# A lower bound that keeps the on-site repulsion, by freezing one spin at a time: the π electrons of the radical [CH2]C=N with its N–H7 bond stretched to 1.15 Å

The radical C₂H₄N (SMILES [CH2]C=N, with its heavy atoms numbered from the left), with its N–H7 bond stretched from 1.02 to 1.15 Å. Bond lengths in Å: C1–C2 1.39; C2–N 1.30. We keep 3 electrons in 3 atom-centred combinations of ROHF/cc-pVDZ orbitals of the doublet, and freeze the other 20. They are 1 = p(C1), 2 = p(C2), 3 = p(N). Only the Coulomb integrals (pp|qq) are kept, and the mean field of the others is included in h.

H = Σ h_pq E_pq + ½ Σ (pq|rs) (E_pq E_rs − δ_qr E_ps), where E_pq = a†_p↑ a_q↑ + a†_p↓ a_q↓. It is defined by these rounded integrals, in units of 10 millihartree, with h_pq = h_qp and (pq|rs) = (qp|rs) = (rs|pq). Any others are zero.
h11 = −90, h22 = −104, h33 = −107, h12 = −14, h13 = 3, h23 = −16
(11|11) = 57, (11|22) = 32, (11|33) = 21, (22|22) = 63, (22|33) = 35, (33|33) = 70

Proved bounds are rounded outwards, gaps and percentages come from the printed bounds, and a number after “at most” is rounded up. Means, estimates and other approximate numbers below are rounded one at a time, so a list of them can miss its exact total in the last digit, and one that shows as zero may just be small.

The aim is to bound the lowest energy E of 3 electrons from below, by an argument whose matrices have only one row for each orbital. Write n1 = E_11, T12 = E_12 + E_21 and so on, and |A|² = A†A.

## A trial state

For an upper bound use a Gutzwiller state ψ. Start from the determinant with these molecular orbitals, given as unnormalized combinations of orbitals 1 to 3:
two electrons in (7, 7, 10)
one up electron in (10, 1, −8)
Expand it in occupations of the original orbitals, and multiply each term by g_p for every doubly occupied p, with g = (0.4, 1, 0.4).
Summing exactly over its 9 determinants gives, for the occupations and the main hops,
⟨n1⟩ ≈ 0.98, ⟨n2⟩ ≈ 0.94, ⟨n3⟩ ≈ 1.08, ⟨T12⟩ ≈ 1.13, ⟨T23⟩ ≈ 1.41
The one-electron part of H has the mean −339.795 and the repulsion 99.511, both rounded up, so E ≤ −240.28.

## Dropping the fluctuations

Measure the charges from round values near their means, δn = n − (1, 0.9, 1.1), and let W = ½ Σ (pp|qq) δn_p δn_q, summed over all p and q. Then
H − W = −182.915 − 9.6 n1 − 8.3 n2 − 12.5 n3 − 14 T12 + 3 T13 − 16 T23
Call the matrix of this one-electron operator F. Its eigenvalues, rounded down and checked exactly, are −29.66, −13.79 and 13.03. The Coulomb matrix (pp|qq) is positive definite, so dropping W and filling the lowest levels gives Onsager's bound, E ≥ −182.915 − 2·29.66 − 13.79 = −256.025.

That is about 15.75 below the upper bound, and ⟨W⟩ in ψ accounts for 11.60 of it, because hopping keeps the charges fluctuating:
⟨δn1²⟩ ≈ 0.17, ⟨δn2²⟩ ≈ 0.34, ⟨δn3²⟩ ≈ 0.23

## How much on-site repulsion can be kept

The next argument can handle on-site terms ½ u_p δn_p², so take as much of them out of W as leaves the rest a sum of squares. Then Σ u_p c_p² can't exceed Σ (pp|qq) c_p c_q for any charges c that add up to zero. The tightest limits from moving one charge between two orbitals, along with the tightest for each orbital, are
u1 + u2 ≤ 56, u2 + u3 ≤ 63
W is smallest on a pattern of charges near c = (−1, 2, −1), which gives the limit u1 + 4 u2 + u3 ≤ 153.
Each unit of u_p gains about ½ ⟨δn_p²⟩, and the estimates here use unrounded values. Equal values can go up to about 25.3, for an estimated gain of 9.4. By this estimate, it is better to spend where the fluctuation is largest for its coefficient in these limits. Within the limits from every possible c, we maximize a weighted sum of the √(u_p + ū), where ū is the limit for equal values. We try weighting by the fluctuations, and then by how fast each u_p raises the next argument's bound, and keep the u with the higher bound. Tuning numerically gives
u = (38, 16, 45), with an estimated gain of 11.2.
The δn add up to zero, so eliminate δn3 from W′ = W − ½ Σ u_p δn_p² and complete the square in each of the others in turn. The weights are about 1.0 and 0.75, both positive, so W′ ≥ 0, and dropping it leaves a Hubbard model.

## Freezing one spin at a time

Let z_p = n_p − 1 and s_pσ = 2 a†_pσ a_pσ − 1, which is ±1. Then ½ u_p z_p² = Δ_p (1 + s_p↑ s_p↓), with Δ = u/4. Following Langer and Mattis, give half of this interaction to each spin. The up electrons then move in a potential ±Δ_p that the down electrons set:
K↑ = Σ M_pq (a†_p↑ a_q↑ − ½ δ_pq), with M_pq = f_pq + δ_pq Δ_p s_p↓,
and likewise for K↓. Off the diagonal, f = F. On it, f_pp = F_pp − u_p z̄_p − μ − v_p, where z̄ = z − δn is roughly the mean of z, and μ is a chemical potential, which is tuned, and usually puts zero between the filled and empty eigenvalues of f, or near a half-filled one. The terms v_p z_p are held back to cancel ones that the squares will produce, so v is adjusted to match those, both before and after the squares are rounded. Take
Δ = (9.5, 4, 11.25)
z̄ = (0, −0.1, 0.1)
μ = −14
v = (0.3, 0.5, −1.7)
Then f has the diagonal (4.1, 6.8, −1.3). The constant gains tr F + Σ Δ + ½ Σ u z̄² + μ Σ z, and becomes −182.915 − 30.4 + 24.75 + 0.305 = −188.26. So
H ≥ K↑ + K↓ − 188.26 + 0.3 z1 + 0.5 z2 − 1.7 z3

For two vectors χ and φ, let C = Σ χ_p a_p↑ and B = Σ (Mφ)_p a_p↑. The s_p↓ commute with every a_q↑, so B†B + BB† is just |Mφ|², and the terms with six fermion operators cancel between these two squares:
|wC + B|² + |wC† − B†|² = w² |χ|² + |Mφ|² + w ([C†, B] + [B†, C])
If the χ and φ run over dual bases, the commutators add up to 4K↑. Since s² = 1, |Mφ|² = φ·Qφ + 2 Σ Δ_p φ_p (fφ)_p s_p↓, where Q = f² + Δ². So, dividing by 4w and adding the two spins,
K↑ + K↓ ≥ −Σ (w |χ|² + φ·Qφ/w)/2 − Σ r_p z_p, with r_p = Δ_p Σ φ_p (fφ)_p/w,
where the unlabelled sums run over the basis, and each member has its own w > 0. Call the first sum the cost. The lower triangle of Q, rounded, is
1: 312
2: −201, 514
3: 232, −130, 393

## Choosing the basis

The simplest choice makes χ = φ each orbital in turn, with w = √Q_pp. The cost is then about 17.7 + 22.7 + 19.8 = 60.2, which would give about −248.5 if the terms in z still cancelled. That wastes the off-diagonal part of Q. Replacing the basis vector φ⁽ᵏ⁾ by φ⁽ᵏ⁾ − x φ⁽ʲ⁾, and χ⁽ʲ⁾ by χ⁽ʲ⁾ + x χ⁽ᵏ⁾, keeps the bases dual. To second order it is best at x = Q_jk/(w_j (w_j + w_k)), where it gains Q_jk²/(2 w_j w_k (w_j + w_k)). These are the pairs with a Q_jk that is not rounded to zero, or the twelve largest if there are more, worked out from the unrounded Q.

| j, k | x | estimated gain |
| --- | --- | --- |
| 1, 2 | −0.28 | 1.25 |
| 1, 3 | 0.35 | 2.06 |
| 2, 3 | −0.13 | 0.44 |

No basis can bring the cost below the trace of √Q, which is about 56.3. That is reached when Σ w χχᵀ = √Q, so take the χ from completing squares in √Q, which to first order gives the x above. We choose the basis before the last adjustment of v, and so with a Q slightly different from the one shown. The dual vectors φ form a triangular matrix. Round it to one decimal, move entries below its diagonal by 0.1 where that lowers the cost, and drop those that gain almost nothing. The χ are then the exact duals of the φ, and are shown rounded. Each w is near √(φ·Qφ/|χ|²), and each cost (w |χ|² + φ·Qφ/w)/2 is rounded up.

| φ | χ | φ·Qφ | w | cost |
| --- | --- | --- | --- | --- |
| (1, 0, 0) | (1, −0.3, 0.4) | 312.1 | 16 | 19.76 |
| (0.3, 1, 0) | (0, 1, 0) | 422 | 21 | 20.55 |
| (−0.4, 0, 1) | (0, 0, 1) | 257 | 16 | 16.04 |

They give r ≈ (0.378, 0.495, −1.758). Since |z_p| ≤ 1, what is left of Σ (v_p − r_p) z_p is at least −0.15. Hence
E ≥ −188.26 − 19.76 − 20.55 − 16.04 − 0.15 = −244.76
which closes 72% of the gap between Onsager's bound and the upper bound.

## Where the slack is

The lower bound is at most 4.48 below the upper bound. Evaluating each nonnegative part in ψ shows where that slack lies.

| part | slack |
| --- | --- |
| W′, the repulsion that was dropped | 0.37 |
| the squares of the first row | 1.01 |
| the squares of the second row | 1.15 |
| the squares of the third row | 1.77 |
| rounding, and the leftover terms in z | 0.17 |
| rounding of the total and of the rows above | 0.01 |

## Result

So −244.76 ≤ E ≤ −240.28 is proved for this Hamiltonian. The window is 4.48 wide (about 45 millihartree). Diagonalizing in floating point gives E ≈ −240.30, which isn't part of the proof.

# The same method for one C–C π bond and one C–C σ bond of 1,4-pentadiene with its C3–C4–C5–H12 dihedral at 45°

1,4-pentadiene (C₅H₈, SMILES C=CCC=C, with its heavy atoms numbered from the left), turned about its C4–C5 bond so that the dihedral C3–C4–C5–H12 is 45° (from 1°). Bond lengths in Å: C3–C4 1.50; C4–C5 1.32. We keep 4 electrons in 4 atom-centred combinations of RHF/6-31G orbitals, and freeze the other 34. They are 1 = sp(C3→C4), 2 = sp(C4→C3), 3 = p(C4), 4 = p(C5). Only the Coulomb integrals (pp|qq) and the larger exchange integrals (pq|pq) are kept, and the mean field of the others is included in h.

H = Σ h_pq E_pq + ½ Σ (pq|rs) (E_pq E_rs − δ_qr E_ps), where E_pq = a†_p↑ a_q↑ + a†_p↓ a_q↓. It is defined by these rounded integrals, in units of 10 millihartree, with h_pq = h_qp and (pq|rs) = (qp|rs) = (rs|pq). Any others are zero.
h11 = −152, h22 = −182, h33 = −163, h44 = −124, h12 = −45, h13 = 5, h14 = −1, h23 = −1, h24 = 5, h34 = −15
(11|11) = 79, (11|22) = 50, (11|33) = 37, (11|44) = 23, (22|22) = 81, (22|33) = 61, (22|44) = 32, (33|33) = 62, (33|44) = 33, (44|44) = 60
(23|23) = 7

The aim is to bound the lowest energy E of 4 electrons from below, by an argument whose matrices have only one row for each orbital.

## A trial state

For an upper bound use a Gutzwiller state ψ. Start from the determinant with these molecular orbitals, given as unnormalized combinations of orbitals 1 to 4:
two electrons in each of (1, 1, 0, 0) and (0, 0, 19, 20)
Expand it in occupations of the original orbitals, and multiply each term by g_p for every doubly occupied p, with g = (0.85, 0.85, 0.65, 0.65).
Summing exactly over its 16 determinants gives, for the occupations and the main hops,
⟨n1⟩ ≈ 1.00, ⟨n2⟩ ≈ 1.00, ⟨n3⟩ ≈ 0.97, ⟨n4⟩ ≈ 1.03, ⟨T12⟩ ≈ 1.97, ⟨T13⟩ ≈ 0.00, ⟨T23⟩ ≈ 0.00, ⟨T24⟩ ≈ 0.00, ⟨T34⟩ ≈ 1.83
The one-electron part of H has the mean −736.04 and the repulsion 252.20, both rounded up, so E ≤ −483.84.

## Dropping the fluctuations

Measure the charges from round values near their means, δn = n − (1, 1, 1, 1), and let W = ½ Σ (pp|qq) δn_p δn_q, summed over all p and q. Each exchange integral contributes ½ (pq|pq)(T_pq² − n_p − n_q) to H. Centre its square in the same way, and let
X = 3.5 T23²
Then
H − W − X = −377 − 2.5 n1 − 2 n2 − 4.5 n3 − 6 n4 − 45 T12 + 5 T13 − T14 − T23 + 5 T24 − 15 T34
Its eigenvalues, rounded down and checked exactly, are −47.84, −19.69, 8.71 and 43.8. The Coulomb matrix (pp|qq) is positive definite, so dropping W and X and filling the lowest levels gives Onsager's bound, E ≥ −377 − 2·47.84 − 2·19.69 = −512.06.

That is about 28.22 below the upper bound, and ⟨W⟩ in ψ accounts for 20.93 of it, because hopping keeps the charges fluctuating:
⟨δn1²⟩ ≈ 0.42, ⟨δn2²⟩ ≈ 0.42, ⟨δn3²⟩ ≈ 0.30, ⟨δn4²⟩ ≈ 0.30

## How much on-site repulsion can be kept

The next argument can handle on-site terms ½ u_p δn_p², so take as much of them out of W as leaves the rest a sum of squares. Then Σ u_p c_p² can't exceed Σ (pp|qq) c_p c_q for any charges c that add up to zero. The tightest limits from moving one charge between two orbitals, along with the tightest for each orbital, are
u1 + u2 ≤ 60, u2 + u3 ≤ 21, u3 + u4 ≤ 56
W is smallest on a pattern of charges near c = (1, −4, 4, −1), which gives the limit u1 + 16 u2 + 16 u3 + u4 ≤ 317.
Equal values can go up to about 9.0, for an estimated gain of 6.5. Tuning numerically gives
u = (39, 7, 3, 34), with an estimated gain of 15.2.
With these values, the rest of W is smallest on a pattern of charges near c = (−1, 1, −1, 1), which gives the limit u1 + u2 + u3 + u4 ≤ 86.
The δn add up to zero, so eliminate δn4 from W′ = W − ½ Σ u_p δn_p² and complete the square in each of the others in turn. The weights are about 10, 7.0 and 0.58, all positive, so W′ ≥ 0, and dropping it leaves a Hubbard model.

## Freezing one spin at a time

Take
Δ = (9.75, 1.75, 0.75, 8.5)
z̄ = (0, 0, 0, 0)
μ = −5
v = (−0.4, −0.1, 0, −0.4)
Then f has the diagonal (2.9, 3.1, 0.5, −0.6). The constant gains tr F + Σ Δ + ½ Σ u z̄² + μ Σ z, and becomes −377 − 15 + 20.75 = −371.25. So
H ≥ K↑ + K↓ − 371.25 − 0.4 z1 − 0.1 z2 − 0.4 z4

The lower triangle of Q, rounded, is
1: 2154
2: −280, 2064
3: 77, −304, 252
4: −302, 73, −9, 324

## Choosing the basis

The simplest choice makes χ = φ each orbital in turn, with w = √Q_pp. The cost is then about 46.4 + 45.4 + 15.9 + 18.0 = 125.7, which would give about −497.0 if the terms in z still cancelled. That wastes the off-diagonal part of Q. These are the pairs with a Q_jk that is not rounded to zero, or the twelve largest if there are more, worked out from the unrounded Q.

| j, k | x | estimated gain |
| --- | --- | --- |
| 1, 2 | −0.07 | 0.20 |
| 1, 3 | 0.03 | 0.06 |
| 1, 4 | −0.10 | 0.85 |
| 2, 3 | −0.11 | 1.04 |
| 2, 4 | 0.03 | 0.05 |
| 3, 4 | −0.02 | 0.00 |

No basis can bring the cost below the trace of √Q, which is about 123.5. That is reached when Σ w χχᵀ = √Q, so take the χ from completing squares in √Q, which to first order gives the x above.

| φ | χ | φ·Qφ | w | cost |
| --- | --- | --- | --- | --- |
| (1, 0, 0, 0) | (1, −0.1, 0.01, −0.1) | 2154.5 | 46 | 46.89 |
| (0.1, 1, 0, 0) | (0, 1, −0.1, 0) | 2029.2 | 45 | 45.28 |
| (0, 0.1, 1, 0) | (0, 0, 1, 0) | 211.7 | 15 | 14.56 |
| (0.1, 0, 0, 1) | (0, 0, 0, 1) | 284.7 | 17 | 16.88 |

They give r ≈ (−0.39, −0.06, 0.02, −0.35). Since |z_p| ≤ 1, what is left of Σ (v_p − r_p) z_p is at least −0.12. Hence
E ≥ −371.25 − 46.89 − 45.28 − 14.56 − 16.88 − 0.12 = −494.98
which closes 61% of the gap between Onsager's bound and the upper bound.

## Where the slack is

The lower bound is at most 11.14 below the upper bound.

| part | slack |
| --- | --- |
| W′, the repulsion that was dropped | 5.77 |
| X, the exchange squares | 3.50 |
| the squares of the first row | 0.15 |
| the squares of the second row | 0.41 |
| the squares of the third row | 0.99 |
| the squares of the fourth row | 0.16 |
| rounding, and the leftover terms in z | 0.15 |
| rounding of the total and of the rows above | 0.01 |

## Result

So −494.98 ≤ E ≤ −483.84 is proved for this Hamiltonian. The window is 11.14 wide (about 111 millihartree). Diagonalizing in floating point gives E ≈ −484.22, which isn't part of the proof.

# The same method for one C–C π bond and one C–C σ bond of 1,4-pentadiene with its C3–C4–C5–H12 dihedral at 85°

1,4-pentadiene (C₅H₈, SMILES C=CCC=C, with its heavy atoms numbered from the left), turned about its C4–C5 bond so that the dihedral C3–C4–C5–H12 is 85° (from 1°). Bond lengths in Å: C3–C4 1.50; C4–C5 1.32. We keep 4 electrons in 4 atom-centred combinations of RHF/6-31G orbitals, and freeze the other 34. They are 1 = sp(C3→C4), 2 = sp(C4→C3), 3 = p(C4), 4 = p(C5). Only the Coulomb integrals (pp|qq) and the larger exchange integrals (pq|pq) are kept, and the mean field of the others is included in h.

H = Σ h_pq E_pq + ½ Σ (pq|rs) (E_pq E_rs − δ_qr E_ps), where E_pq = a†_p↑ a_q↑ + a†_p↓ a_q↓. It is defined by these rounded integrals, in units of 10 millihartree, with h_pq = h_qp and (pq|rs) = (qp|rs) = (rs|pq). Any others are zero.
h11 = −151, h22 = −181, h33 = −160, h44 = −125, h12 = −44, h13 = 9, h14 = −2, h23 = −2, h24 = 9, h34 = −13
(11|11) = 79, (11|22) = 49, (11|33) = 37, (11|44) = 23, (22|22) = 81, (22|33) = 61, (22|44) = 32, (33|33) = 62, (33|44) = 33, (44|44) = 59
(23|23) = 7

The aim is to bound the lowest energy E of 4 electrons from below, by an argument whose matrices have only one row for each orbital.

## A trial state

For an upper bound use a Gutzwiller state ψ. Start from the determinant with these molecular orbitals, given as unnormalized combinations of orbitals 1 to 4:
two electrons in each of (20, 17, 0, 0) and (0, 0, 10, 7)
Expand it in occupations of the original orbitals, and multiply each term by g_p for every doubly occupied p, with g = (0.7, 1, 0.35, 1).
Summing exactly over its 16 determinants gives, for the occupations and the main hops,
⟨n1⟩ ≈ 0.99, ⟨n2⟩ ≈ 1.01, ⟨n3⟩ ≈ 0.91, ⟨n4⟩ ≈ 1.09, ⟨T12⟩ ≈ 1.97, ⟨T13⟩ ≈ 0.00, ⟨T23⟩ ≈ 0.00, ⟨T24⟩ ≈ 0.00, ⟨T34⟩ ≈ 1.75
The one-electron part of H has the mean −723.71 and the repulsion 248.49, both rounded up, so E ≤ −475.22.

## Dropping the fluctuations

Measure the charges from round values near their means, δn = n − (1, 1, 0.9, 1.1), and let W = ½ Σ (pp|qq) δn_p δn_q, summed over all p and q. Each exchange integral contributes ½ (pq|pq)(T_pq² − n_p − n_q) to H. Centre its square in the same way, and let
X = 3.5 T23²
Then
H − W − X = −371.175 − 3.9 n1 − 4.9 n2 − 4.4 n3 − 4.9 n4 − 44 T12 + 9 T13 − 2 T14 − 2 T23 + 9 T24 − 13 T34
Its eigenvalues, rounded down and checked exactly, are −49.93, −16.14, 4.86 and 43.08. The Coulomb matrix (pp|qq) is positive definite, so dropping W and X and filling the lowest levels gives Onsager's bound, E ≥ −371.175 − 2·49.93 − 2·16.14 = −503.315.

That is about 28.10 below the upper bound, and ⟨W⟩ in ψ accounts for 19.99 of it, because hopping keeps the charges fluctuating:
⟨δn1²⟩ ≈ 0.41, ⟨δn2²⟩ ≈ 0.41, ⟨δn3²⟩ ≈ 0.26, ⟨δn4²⟩ ≈ 0.26

## How much on-site repulsion can be kept

The next argument can handle on-site terms ½ u_p δn_p², so take as much of them out of W as leaves the rest a sum of squares. Then Σ u_p c_p² can't exceed Σ (pp|qq) c_p c_q for any charges c that add up to zero. The tightest limits from moving one charge between two orbitals, along with the tightest for each orbital, are
u1 + u2 ≤ 62, u2 + u3 ≤ 21, u3 + u4 ≤ 55
W is smallest on a pattern of charges near c = (0, −3, 4, −1), which gives the limit 9 u2 + 16 u3 + u4 ≤ 244.
Equal values can go up to about 9.1, for an estimated gain of 6.1. Tuning numerically gives
u = (46, 4, 9, 22), with an estimated gain of 14.4.
With these values, the rest of W is smallest on a pattern of charges near c = (−1, 2, −2, 1), which gives the limit u1 + 4 u2 + 4 u3 + u4 ≤ 124.
The δn add up to zero, so eliminate δn4 from W′ = W − ½ Σ u_p δn_p² and complete the square in each of the others in turn. The weights are about 12, 5.0 and 0.48, all positive, so W′ ≥ 0, and dropping it leaves a Hubbard model.

## Freezing one spin at a time

Take
Δ = (11.5, 1, 2.25, 5.5)
z̄ = (0, 0, −0.1, 0.1)
μ = −6
v = (0.3, 0, 0.2, −0.8)
Then f has the diagonal (1.8, 1.1, 2.3, −0.3). The constant gains tr F + Σ Δ + ½ Σ u z̄² + μ Σ z, and becomes −371.175 − 18.1 + 20.25 + 0.155 = −368.87. So
H ≥ K↑ + K↓ − 368.87 + 0.3 z1 + 0.2 z3 − 0.8 z4

The lower triangle of Q, rounded, is
1: 2156
2: −164, 2023
3: 151, −520, 264
4: −516, 121, −62, 284

## Choosing the basis

The simplest choice makes χ = φ each orbital in turn, with w = √Q_pp. The cost is then about 46.4 + 45.0 + 16.3 + 16.9 = 124.6, which would give about −493.5 if the terms in z still cancelled. That wastes the off-diagonal part of Q. These are the pairs with a Q_jk that is not rounded to zero, or the twelve largest if there are more, worked out from the unrounded Q.

| j, k | x | estimated gain |
| --- | --- | --- |
| 1, 2 | −0.04 | 0.07 |
| 1, 3 | 0.05 | 0.24 |
| 1, 4 | −0.18 | 2.69 |
| 2, 3 | −0.19 | 3.02 |
| 2, 4 | 0.04 | 0.16 |
| 3, 4 | −0.12 | 0.21 |

No basis can bring the cost below the trace of √Q, which is about 117.3. That is reached when Σ w χχᵀ = √Q, so take the χ from completing squares in √Q, which to first order gives the x above.

| φ | χ | φ·Qφ | w | cost |
| --- | --- | --- | --- | --- |
| (1, 0, 0, 0) | (1, 0, 0, −0.2) | 2156.5 | 46 | 47.37 |
| (0, 1, 0, 0) | (0, 1, −0.2, 0.02) | 2023 | 44 | 45.88 |
| (0, 0.2, 1, 0) | (0, 0, 1, −0.1) | 137.4 | 12 | 11.79 |
| (0.2, 0, 0.1, 1) | (0, 0, 0, 1) | 160.5 | 13 | 12.68 |

They give r ≈ (0.319, −0.005, 0.166, −0.846). Since |z_p| ≤ 1, what is left of Σ (v_p − r_p) z_p is at least −0.11. Hence
E ≥ −368.87 − 47.37 − 45.88 − 11.79 − 12.68 − 0.11 = −486.7
which closes 59% of the gap between Onsager's bound and the upper bound.

## Where the slack is

The lower bound is at most 11.48 below the upper bound.

| part | slack |
| --- | --- |
| W′, the repulsion that was dropped | 5.62 |
| X, the exchange squares | 3.50 |
| the squares of the first row | 0.46 |
| the squares of the second row | 0.78 |
| the squares of the third row | 0.70 |
| the squares of the fourth row | 0.27 |
| rounding, and the leftover terms in z | 0.14 |
| rounding of the total and of the rows above | 0.01 |

## Result

So −486.70 ≤ E ≤ −475.22 is proved for this Hamiltonian. The window is 11.48 wide (about 115 millihartree). Diagonalizing in floating point gives E ≈ −475.90, which isn't part of the proof.

# The same method for one N–H σ bond and one N–O σ bond of the molecule C1CONOC1 with its N–H11 bond stretched to 1.55 Å

The molecule C₃H₇NO₂ (SMILES C1CONOC1, with its heavy atoms numbered from the left), with its N–H11 bond stretched from 1.02 to 1.55 Å. Bond lengths in Å: O3–N 1.43. We keep 4 electrons in 4 atom-centred combinations of RHF/6-31G* orbitals, and freeze the other 44. They are 1 = sp(O3→N), 2 = sp(N→O3), 3 = sp(N→H11), 4 = s(H11). Only the Coulomb integrals (pp|qq) and the larger exchange integrals (pq|pq) are kept, and the mean field of the others is included in h.

H = Σ h_pq E_pq + ½ Σ (pq|rs) (E_pq E_rs − δ_qr E_ps), where E_pq = a†_p↑ a_q↑ + a†_p↓ a_q↓. It is defined by these rounded integrals, in units of 10 millihartree, with h_pq = h_qp and (pq|rs) = (qp|rs) = (rs|pq). Any others are zero.
h11 = −197, h22 = −217, h33 = −210, h44 = −140, h12 = −41, h13 = −6, h14 = −2, h23 = −7, h24 = −2, h34 = −18
(11|11) = 97, (11|22) = 52, (11|33) = 39, (11|44) = 24, (22|22) = 89, (22|33) = 71, (22|44) = 31, (33|33) = 82, (33|44) = 38, (44|44) = 70
(23|23) = 6

The aim is to bound the lowest energy E of 4 electrons from below, by an argument whose matrices have only one row for each orbital.

## A trial state

For an upper bound use a Gutzwiller state ψ. Start from the determinant with these molecular orbitals, given as unnormalized combinations of orbitals 1 to 4:
two electrons in each of (25, 17, 1, −2) and (1, 2, 38, 50)
Expand it in occupations of the original orbitals, and multiply each term by g_p for every doubly occupied p, with g = (0.6, 1, 1, 0.35).
Summing exactly over its 36 determinants gives, for the occupations and the main hops,
⟨n1⟩ ≈ 1.09, ⟨n2⟩ ≈ 0.90, ⟨n3⟩ ≈ 1.13, ⟨n4⟩ ≈ 0.87, ⟨T12⟩ ≈ 1.92, ⟨T13⟩ ≈ 0.09, ⟨T23⟩ ≈ 0.16, ⟨T34⟩ ≈ 1.74
The one-electron part of H has the mean −882.05 and the repulsion 282.46, both rounded up, so E ≤ −599.59.

## Dropping the fluctuations

Measure the charges from round values near their means, δn = n − (1.1, 0.9, 1.1, 0.9), and let W = ½ Σ (pp|qq) δn_p δn_q, summed over all p and q. Each exchange integral contributes ½ (pq|pq)(T_pq² − n_p − n_q) to H. Centre its square in the same way, and let
X = 3(T23 − 0.2)²
Then
H − W − X = −428.26 − 27.5 n1 − 21.2 n2 − 22.8 n3 − 15.9 n4 − 41 T12 − 6 T13 − 2 T14 − 5.8 T23 − 2 T24 − 18 T34
Its eigenvalues, rounded down and checked exactly, are −67.87, −35.45, −0.87 and 16.77. The Coulomb matrix (pp|qq) is positive definite, so dropping W and X and filling the lowest levels gives Onsager's bound, E ≥ −428.26 − 2·67.87 − 2·35.45 = −634.9.

That is about 35.31 below the upper bound, and ⟨W⟩ in ψ accounts for 25.49 of it, because hopping keeps the charges fluctuating:
⟨δn1²⟩ ≈ 0.37, ⟨δn2²⟩ ≈ 0.38, ⟨δn3²⟩ ≈ 0.27, ⟨δn4²⟩ ≈ 0.27

## How much on-site repulsion can be kept

The next argument can handle on-site terms ½ u_p δn_p², so take as much of them out of W as leaves the rest a sum of squares. Then Σ u_p c_p² can't exceed Σ (pp|qq) c_p c_q for any charges c that add up to zero. The tightest limits from moving one charge between two orbitals, along with the tightest for each orbital, are
u1 + u2 ≤ 82, u2 + u3 ≤ 29, u3 + u4 ≤ 76
W is smallest on a pattern of charges near c = (1, −4, 4, −1), which gives the limit u1 + 16 u2 + 16 u3 + u4 ≤ 423.
Equal values can go up to about 12.4, for an estimated gain of 7.9. Tuning numerically gives
u = (49, 9, 4, 42), with an estimated gain of 17.0.
With these values, the rest of W is smallest on a pattern of charges near c = (−1, 1, −1, 1), which gives the limit u1 + u2 + u3 + u4 ≤ 108.
The δn add up to zero, so eliminate δn4 from W′ = W − ½ Σ u_p δn_p² and complete the square in each of the others in turn. The weights are about 14, 12 and 0.78, all positive, so W′ ≥ 0, and dropping it leaves a Hubbard model.

## Freezing one spin at a time

Take
Δ = (12.25, 2.25, 1, 10.5)
z̄ = (0.1, −0.1, 0.1, −0.1)
μ = −20
v = (−1.8, 0.2, −0.2, 2.3)
Then f has the diagonal (−10.6, −0.5, −3, 6). The constant gains tr F + Σ Δ + ½ Σ u z̄² + μ Σ z, and becomes −428.26 − 87.4 + 26 + 0.52 = −489.14. So
H ≥ K↑ + K↓ − 489.14 − 1.8 z1 + 0.2 z2 − 0.2 z3 + 2.3 z4

The lower triangle of Q, rounded, is
1: 1983
2: 494, 1724
3: 355, 302, 404
4: 199, 175, −30, 478

## Choosing the basis

The simplest choice makes χ = φ each orbital in turn, with w = √Q_pp. The cost is then about 44.5 + 41.5 + 20.1 + 21.9 = 128.0, which would give about −617.1 if the terms in z still cancelled. That wastes the off-diagonal part of Q. These are the pairs with a Q_jk that is not rounded to zero, or the twelve largest if there are more, worked out from the unrounded Q.

| j, k | x | estimated gain |
| --- | --- | --- |
| 1, 2 | 0.13 | 0.77 |
| 1, 3 | 0.12 | 1.09 |
| 1, 4 | 0.07 | 0.31 |
| 2, 3 | 0.12 | 0.89 |
| 2, 4 | 0.07 | 0.27 |
| 3, 4 | −0.04 | 0.03 |

No basis can bring the cost below the trace of √Q, which is about 124.8. That is reached when Σ w χχᵀ = √Q, so take the χ from completing squares in √Q, which to first order gives the x above.

| φ | χ | φ·Qφ | w | cost |
| --- | --- | --- | --- | --- |
| (1, 0, 0, 0) | (1, 0.1, 0.11, 0.1) | 1983 | 44 | 45.25 |
| (−0.1, 1, 0, 0) | (0, 1, 0.1, 0.09) | 1645 | 40 | 40.93 |
| (−0.1, −0.1, 1, 0) | (0, 0, 1, −0.1) | 319 | 18 | 17.96 |
| (−0.1, −0.1, 0.1, 1) | (0, 0, 0, 1) | 435 | 21 | 20.86 |

They give r ≈ (−1.82, 0.21, −0.18, 2.30). Since |z_p| ≤ 1, what is left of Σ (v_p − r_p) z_p is at least −0.05. Hence
E ≥ −489.14 − 45.25 − 40.93 − 17.96 − 20.86 − 0.05 = −614.19
which closes 59% of the gap between Onsager's bound and the upper bound.

## Where the slack is

The lower bound is at most 14.60 below the upper bound.

| part | slack |
| --- | --- |
| W′, the repulsion that was dropped | 8.53 |
| X, the exchange squares | 3.03 |
| the squares of the first row | 0.21 |
| the squares of the second row | 0.84 |
| the squares of the third row | 1.68 |
| the squares of the fourth row | 0.24 |
| rounding, and the leftover terms in z | 0.07 |

## Result

So −614.19 ≤ E ≤ −599.59 is proved for this Hamiltonian. The window is 14.60 wide (about 146 millihartree). Diagonalizing in floating point gives E ≈ −600.11, which isn't part of the proof.